Moment hierarchy for the spin-1/2 Heisenberg model on the bilayer trellis lattice, J = (0.2, 1, 0.8, 1)

Spins 1/2 sit on the infinite bilayer trellis lattice. Its 2D cell has four sites (A1 to A4), and A1(1,0) is A1 shifted by (1,0) cells. Each cell's twelve bonds form four symmetry classes:
class 1, J₁ = 0.2: A1–A1(1,0), A2–A2(1,0), A3–A3(1,0), A4–A4(1,0) (in a layer, making chains)
class 2, J₂ = 1: A1–A2, A1–A2(1,0), A3–A4, A3–A4(−1,0) (in a layer, making chains)
class 3, J₃ = 0.8: A1–A2(0,1), A3–A4(0,−1) (in a layer, making dimers)
class 4, J₄ = 1: A1–A4, A2–A3 (rungs, making dimers)
H = Σ J Sᵢ·Sⱼ counts each bond once, with ħ = 1. Bound the ground-state energy per site, e.

Bounds and proved ranges are rounded outwards (lower ends down, upper ends up), and a tiny safety margin can shift even round values. Gaps and percentages come from the printed numbers.

Let c₁, c₂, c₃, c₄ be the means of ⟨S·S⟩ over each class. Then e = 0.2 c₁ + c₂ + 0.4 c₃ + 0.5 c₄. Squares give a first bound. Their four-spin terms cancel by S×S = iS, and an unbonded pair is given its extreme S·S.
Let S be A1's spin, and L₁ the sum over A1(1,0), A1(−1,0), L₂ the sum over A2, A2(1,0), L₃ the spin of A2(0,1) and L₄ the spin of A4. For U = −2.7 S − 0.5 L₂ − 0.4 L₃ − 0.5 L₄ + iS×(0.1 L₁ + L₂ + 0.8 L₃ + L₄) and V = 1.3 + S·(0.1 L₁ + L₂ + 0.8 L₃ + L₄),
  0 ≤ U†·U + V² = 7.1575 + 0.79 S·L₁ + 8.7 S·L₂ + 7.28 S·L₃ + 8.7 S·L₄ + 0.0075 L₁² + 0.15 L₁·L₂ + 0.12 L₁·L₃ + 0.15 L₁·L₄ + L₂² + 1.6 L₂·L₃ + 2L₂·L₄ + 0.64 L₃² + 1.6 L₃·L₄ + L₄².
On average S·L₁ = 2c₁, S·L₂ = 2c₂, S·L₃ = c₃, S·L₄ = c₄, L₁² ≤ 2, L₁·L₂ ≤ 0.5 + 2c₂, L₁·L₃ ≤ 0.5, L₁·L₄ ≤ 0.5, L₂² = 1.5 + 2c₁, L₂·L₃ ≤ 0.5, L₂·L₄ ≤ 0.5, L₃² = 0.75, L₃·L₄ ≤ 0.25 and L₄² = 0.75, so 3.58 c₁ + 17.7 c₂ + 7.28 c₃ + 8.7 c₄ ≥ −12.3125.
Multiplying by 0.0565 gives e ≥ −0.69566 + R, with the remainder R = −0.00227 c₁ − 0.00005 c₂ − 0.01132 c₃ + 0.00845 c₄. Since c₁ ≤ 1/4, c₂ ≤ 1/4, c₃ ≤ 1/4 and c₄ ≥ −3/4, R ≥ −0.00975. So e ≥ −0.7055.

Any state bounds e from above. These repeat a unit along the given cell vectors, perhaps with commuting or disjoint gates on top, so that interval arithmetic can evaluate them on the infinite lattice.
optimized unit | repeated by | e ≤
four unentangled spins | (1,0) (0,1) | −0.425 + 10⁻⁶
four spins with 12 commuting gates exp(−iθSᶻSᶻ), one a bond, in local axes | (1,0) (0,1) | −0.5695
one 16-site cluster | (3,−1) (1,1) | −0.5666
one 16-site cluster joined by four 4-site gates | (3,−1) (1,1) | −0.5965

The matrix ⟨P†Q⟩ over any list of operators is positive semidefinite in every state. A ground state averaged over symmetries keeps its energy, so entries can be equated under translations and 8 point operations, and many vanish or coincide by spin symmetries and time reversal. Optimizing over the remaining entries, or moments, is a semidefinite program, whose dual certificate is verified in interval arithmetic. The list is centred on A1, with 1 included, and reach is the sum of an operator's sites' distances from the centre, in bonds. For example, with A1, A1(1,0), A2 as sites 0 to 2, the matrix's real part, summed over components, includes
P \ Q | S₀ | S₁ | S₂ | iS₀×S₁ | iS₀×S₂
S₀ | 3/4 | c₁ | c₂ | −c₁ | −c₂
S₁ | c₁ | 3/4 | ⟨S₁·S₂⟩ | c₁ | 0
S₂ | c₂ | ⟨S₁·S₂⟩ | 3/4 | 0 | c₂
iS₀×S₁ | −c₁ | c₁ | 0 | 3/8 − (1/2)c₁ | (1/2)⟨S₁·S₂⟩
iS₀×S₂ | −c₂ | 0 | c₂ | (1/2)⟨S₁·S₂⟩ | 3/8 − (1/2)c₂

rung | operators added (how many) | moments | e ≥ | relative gap to −0.5965 | uncertified c₁, c₂, c₃, c₄ | seconds
1 | Sᵢ to reach 1 (7) | 11 | −1.2751 | 114% | 0.750, −0.750, −0.750, −0.750 | <0.1
2 | Sᵢ to reach 3 (47) | 78 | −1.2751 | 114% | 0.750, −0.750, −0.750, −0.750 | <0.1
3 | Sᵢ·Sⱼ on bonds to reach 3 (33) | 186 | −0.8236 | 38% | 0.011, −0.369, −0.508, −0.508 | <0.1
4 | Sᵢ×Sⱼ on bonds to reach 4 (42) | 449 | −0.6415 | 7.5% | 0.129, −0.344, −0.314, −0.396 | 0.2
5 | rank-2 SᵢSⱼ on bonds to reach 3 (33) | 449 | −0.6415 | 7.5% | 0.129, −0.344, −0.314, −0.396 | 0.2
6 | products of spins two steps apart to reach 2 (81) | 1156 | −0.6343 | 6.3% | 0.114, −0.335, −0.306, −0.400 | 1
7 | three-spin products to reach 2 (60) | 1384 | −0.6300 | 5.6% | 0.126, −0.328, −0.311, −0.405 | 2
8 | Sᵢ·Sⱼ on bonds to reach 6 (105); Sᵢ×Sⱼ on bonds to reach 6 (105); rank-2 SᵢSⱼ on bonds to reach 6 (105); products of spins two steps apart to reach 3 (135); three-spin products to reach 3 (164) | 4386 | −0.6230 | 4.4% | 0.135, −0.327, −0.300, −0.407 | 30
Rank 2 is the symmetric traceless part of the tensor product, and pairs two steps apart get all three products. Three-spin products live on connected triples, as Sᵢ(Sⱼ·Sₖ) and Sᵢ·(Sⱼ×Sₖ). The levels of a two-arm star require c₃ + c₄ ≥ −1, but rungs 1, 2 and 3 have −1.500, −1.500 and −1.016. Rung 4 has −0.710.

Starting from rung 7's −0.6300, each group of operators is either dropped or extended by one shell, and the extensions' gains were used to choose rung 8:
operators | e ≥ if dropped | next reach (how many) | moments | e ≥ if extended
Sᵢ | −0.6441 | 4 (82) | 2137 | −0.6291
Sᵢ·Sⱼ on bonds | −0.6303 | 4 (42) | 1475 | −0.6300
Sᵢ×Sⱼ on bonds | −0.6405 | 5 (90) | 2248 | −0.6269
rank-2 SᵢSⱼ on bonds | −0.6300 | 4 (42) | 1475 | −0.6300
products of spins two steps apart | −0.6358 | 3 (135) | 1868 | −0.6292
three-spin products | −0.6343 | 3 (164) | 2027 | −0.6269
Dropping Sᵢ costs most, 0.0141 or 42% of that rung's gap. Adding Sᵢ·Sⱼ on bonds gained 0.4515 at first, but only 0.0003 of that is lost by dropping them now.

Rung 8 raises the −0.7055 worked out above to −0.6230, with a separate certificate that isn't printed. So −0.6230 ≤ e ≤ −0.5965, which is 0.1715 to 0.1980 below the unentangled state's −0.425. Diagonalizing 20 sites with periods (3,−1) (2,1) gives an uncertified −0.6247, which the lower bound rules out for the infinite lattice. Minimizing and maximizing a mean under rung 7 and e ≤ −0.5965 bounds it too.
symmetry-averaged mean | rung 8, uncertified | best trial state | proved range
c₁ | 0.135 | 0.154 | −0.087 to 0.229
c₂ | −0.327 | −0.320 | −0.417 to −0.189
c₃ | −0.300 | −0.268 | not run
c₄ | −0.407 | −0.400 | −0.583 to −0.210
S·S on A1–A2(1,1) (2 steps) | −0.125 | not run | −0.264 to 0.098
S·S on A1–A3 (2 steps) | 0.202 | not run | 0.097 to 0.242
S·S on A1–A3(1,1) (3 steps) | 0.124 | not run | ≥ −0.136
S·S on A1–A3(−1,0) (3 steps) | 0.104 | not run | not run
S·S on A1–A3(2,1) (4 steps) | 0.109 | not run | not run

At other values of J₃, rung 7 and a state with commuting gates, its repeating unit and angles chosen afresh for each row, give these bounds, beside the rung's uncertified means:
J₃ | e ≥ | e ≤ | relative gap | c₁ | c₂ | c₃ | c₄ | S·S on A1–A2(1,1)
0.2 | −0.5639 | −0.4990 | 13% | 0.12 | −0.35 | −0.12 | −0.46 | −0.10
0.4 | −0.5795 | −0.5191 | 12% | 0.13 | −0.35 | −0.19 | −0.44 | −0.11
0.6 | −0.6018 | −0.5426 | 11% | 0.13 | −0.34 | −0.25 | −0.42 | −0.12
1 | −0.6637 | −0.6001 | 11% | 0.12 | −0.31 | −0.36 | −0.39 | −0.11
1.2 | −0.7024 | −0.6344 | 11% | 0.11 | −0.29 | −0.41 | −0.37 | −0.10
1.6 | −0.7931 | −0.7148 | 11% | 0.07 | −0.25 | −0.49 | −0.32 | −0.07